Certified correlations of a spin-½ Heisenberg strip with three sites, one triangle and one pentagon per cell

Each cell n ∈ ℤ has spins aₙ, bₙ and cₙ of length ½ (ħ = 1), and

H = Σₙ [aₙ·bₙ − 2 (aₙ·aₙ₊₁ + aₙ·bₙ₊₁ + bₙ·cₙ) + cₙ·aₙ₊₂].

Bound the mean of O = aₙ·bₙ₊₁, averaged over n, in every ground state, and then other correlations.

Bounds, including those on probabilities, are rounded outwards (lower ones down, upper ones up). Widths and probabilities come from the printed bounds.

The spectrum of O runs from −0.75 to 0.25. A matrix-product state of bond dimension χ = 48 has energy at most U = −1.6244 per cell. A ground state of H is a trial state for H + tΣₙO, so if that operator's energy is at least L(t), then t⟨O⟩ ≥ L(t) − U.

For t = 1, that operator is the sum of the translates of

K = a₃·b₃ − 2 a₂·a₃ − a₂·b₃ − 2 b₁·c₁ + c₁·a₃.

The cluster also holds b₂ and c₂, which this operator leaves free but the sectors count. The sectors of K begin at −1.6494 for total spin ½, −1.6494 for 3/2, −1.597 for 5/2 and −0.75 for 7/2. The lowest is a root of 256λ⁴ − 256λ³ − 1952λ² − 656λ + 1185. So ⟨O⟩ ≥ (−1.650 + 1.6244)/1 ≥ −0.026.

Averaged over translations, any state's density matrix on the consecutive sites b₁, c₁, a₂, b₂, c₂, a₃, b₃, c₃, a₄, b₄, c₄ (written b₁…c₄) has equal marginals on its first and last eight spins. Minimizing the energy over all such matrices, at round values of t picked with hindsight from the optimization below, gives:

t | L(t) | ⟨O⟩
−10 | −4.074 | ≤ 0.245
−5 | −2.843 | ≤ 0.244
−2 | −2.124 | ≤ 0.250
0.5 | −1.605 | ≥ 0.038
1 | −1.550 | ≥ 0.074
2 | −1.728 | ≥ −0.052

With t optimized for each side, and shown rounded, the interval closes as follows. Each row rests on separate certificates, which are not printed. At infinite t, H drops out, which leaves a bound on O alone, such as an end of its spectrum. Widths are fractions of the operator's spectral range.

best cluster tried of each length, by L(0) | L(0) | best t (lower, upper) | ⟨O⟩ | width | time
c₁…b₃ | −1.901 | 1.41, −∞ | −0.054 to 0.25 | 30% | 0.07 s
b₁…b₃ | −1.760 | 1.06, −∞ | 0.014 to 0.25 | 24% | 0.09 s
a₁…b₃ | −1.754 | 1.025, −∞ | 0.025 to 0.25 | 23% | 0.1 s
c₁…b₄ | −1.727 | 0.969, −20 | 0.047 to 0.25 | 20% | 0.2 s
b₁…b₄ | −1.702 | 0.94, −9.3 | 0.071 to 0.248 | 18% | 0.6 s
b₁…c₄ | −1.690 | 0.899, −4.9 | 0.077 to 0.244 | 17% | 2 s

Without any U, b₁…c₄ allows −0.75 to 0.25; with U = −1.29 (χ = 1), −0.212 to 0.25; with U = −1.376 (χ = 2), −0.153 to 0.25; with U = −1.539 (χ = 4), −0.011 to 0.25; with U = −1.586 (χ = 8), 0.036 to 0.249.

The same method bounds other means. The last two columns, from the density matrix that gives L(0) and from the trial state, are uncertified.

operator | spectral range | proved on b₁…c₄ | width | at L(0) | trial state
aₙ·bₙ | 1 | −0.360 to 0.120 | 48% | −0.061 | −0.121
aₙ·aₙ₊₁ | 1 | −0.007 to 0.206 | 21% | 0.133 | 0.115
aₙ·bₙ₊₁ | 1 | 0.077 to 0.244 | 17% | 0.188 | 0.159
bₙ·cₙ | 1 | 0.174 to 0.25 | 7.6% | 0.234 | 0.223
cₙ·aₙ₊₂ | 1 | −0.629 to −0.382 | 25% | −0.520 | −0.510
cₙ·aₙ₊₁ | 1 | −0.303 to 0.075 | 38% | −0.133 | −0.103
aₙ·cₙ | 1 | −0.268 to 0.124 | 39% | −0.020 | −0.064
bₙ·aₙ₊₁ | 1 | −0.324 to 0.135 | 46% | −0.110 | −0.054
cₙ·bₙ₊₁ | 1 | −0.265 to 0.219 | 48% | 0.072 | 0.005

These averages over n have consequences. The spins cₙ and aₙ₊₂ are entangled for at least some n, as −0.382 < −0.25, the limit for separable states, and form a singlet with mean probability 63.2 to 87.9%. The signs of ⟨aₙ·bₙ⟩, ⟨aₙ·aₙ₊₁⟩, ⟨cₙ·aₙ₊₁⟩, ⟨aₙ·cₙ⟩, ⟨bₙ·aₙ₊₁⟩ and ⟨cₙ·bₙ₊₁⟩ stay open.